A wire network of five cells at flux 3/8 per square

1 1 · ·
2 2 3 3
2 4 5 ·

Equal digits mark the unit squares of one cell, and thin wires follow the cells' outlines. With f = 3/8 flux quanta per square, bound the lowest eigenvalue λ of (−i d/ds − a)², where a is the vector potential along a wire and junctions are Kirchhoff. In a superconductor, λ sets the Little–Parks shift of Tc.

Bounds are rounded outwards (lower ones down, upper ones up). Percentages come from the printed bounds.

From the picture's lower left corner, the junctions are at A(0, 2), B(2, 2), C(2, 1), D(3, 1), E(1, 0), F(2, 0). A ring of length P whose flux is δ from an integer costs at least (2πδ/P)². Share out each wire's kinetic energy among rings:

cells enclosed | wires | P | flux | level | share | share×level ≥
1 | AB AB′ | 6 | 3/4 | π²/144 | 2/3 | 0.0456
5 | CD CF DF | 4 | 3/8 | 9π²/256 | 1/6 | 0.0578
2, 4 | AB AE BC CF EF | 8 | 3/2 | π²/64 | 1/3 | 0.0514
1, 2, 3 | AB′ AE BD CD CE | 14 | 21/8 | 9π²/3136 | 1/3 | 0.0094
3, 4, 5 | BC BD CE DF EF | 10 | 3/2 | π²/100 | 1/2 | 0.0493

No wire's shares may exceed 1 in all, and each wire collects share×level from every ring through it. The phase θ is for later.

wire | cells beside it | ℓ | θ = 2πf∫x dy | share used | cost per probability
AB | 1, 2 | 2 | 0 | 1 | 0.0456 + 0.0514 = 0.0970
AB′ | 1 | 4 | −3π/2 | 1 | 0.0456 + 0.0094 = 0.0550
AE | 2 | 3 | 0 | 2/3 | 0.0514 + 0.0094 = 0.0608
BC | 2, 3 | 1 | −3π/2 | 5/6 | 0.0514 + 0.0493 = 0.1007
BD | 3 | 4 | −3π | 5/6 | 0.0094 + 0.0493 = 0.0587
CD | 3, 5 | 1 | 0 | 1/2 | 0.0578 + 0.0094 = 0.0672
CE | 2, 4 | 2 | −3π/4 | 5/6 | 0.0094 + 0.0493 = 0.0587
CF | 4, 5 | 1 | −3π/2 | 1/2 | 0.0578 + 0.0514 = 0.1092
DF | 5 | 2 | −9π/4 | 2/3 | 0.0578 + 0.0493 = 0.1071
EF | 4 | 1 | 0 | 5/6 | 0.0514 + 0.0493 = 0.1007

The cheapest wire bounds the whole, so λ ≥ 0.0550, set by AB′. From above, London's trial state has constant modulus. If its phase winds (1, 1, 1, 0, 0) times around the cells, its loop currents 2πj obey Kirchhoff's equations, with lengths as resistances and winding − flux as the source:

6j₁ − 2j₂ = 1 − 3/4
−2j₁ + 8j₂ − j₃ − 2j₄ = 1 − 9/8
−j₂ + 6j₃ − j₅ = 1 − 3/4
−2j₂ + 4j₄ − j₅ = −3/8
−j₃ − j₄ + 4j₅ = −3/8

Thus j ≈ (0.0269, −0.0442, 0.0131, −0.1477, −0.1274), and Σj×(right side) ≈ 0.1187. Times 4π², over the total length 21, this gives λ ≤ 0.2232. The windings (1, 1, 1, 1, 0) give the next-lowest value, 0.2636.

Solving on each wire gives an exact count. The levels below k² number Σ⌊kℓ/π⌋ plus the negative pivots of the Hermitian matrix with diagonal Σ cot kℓ and off-diagonals −Σexp(iθ)/sin kℓ.

Here every kℓ is below π, so only the pivots count.

k | pivots, A to F | count
0.3525 | 1.90, 2.43, 5.87, 1.95, 0.201, 0.192 | 0
0.3526 | 1.90, 2.42, 5.87, 1.95, 0.189, −0.030 | 1

The count gives 0.124256 ≤ λ ≤ 0.124327. The rings reach 44% of that upper bound, and London's exceeds it by 80%.

The three methods at this and other fields:

flux f | rings' bound, best shares | λ | London's bound | windings
1/16 | 0.0273 | 0.0434 to 0.0435 | 0.0448 | (0, 0, 0, 0, 0)
1/8 | 0.0545 | 0.108 to 0.109 | 0.118 | (0, 1, 0, 0, 0)
3/16 | 0.0842 | 0.140 to 0.141 | 0.155 | (0, 1, 0, 0, 0)
1/4 | 0.0858 | 0.182 to 0.183 | 0.214 | (0, 1, 1, 0, 0)
3/8 | 0.0577 | 0.124256 to 0.124327 | 0.224 | (1, 1, 1, 0, 0)
1/2 | 0.0526 | 0.0904 to 0.0905 | 0.224 | (1, 2, 1, 0, 1)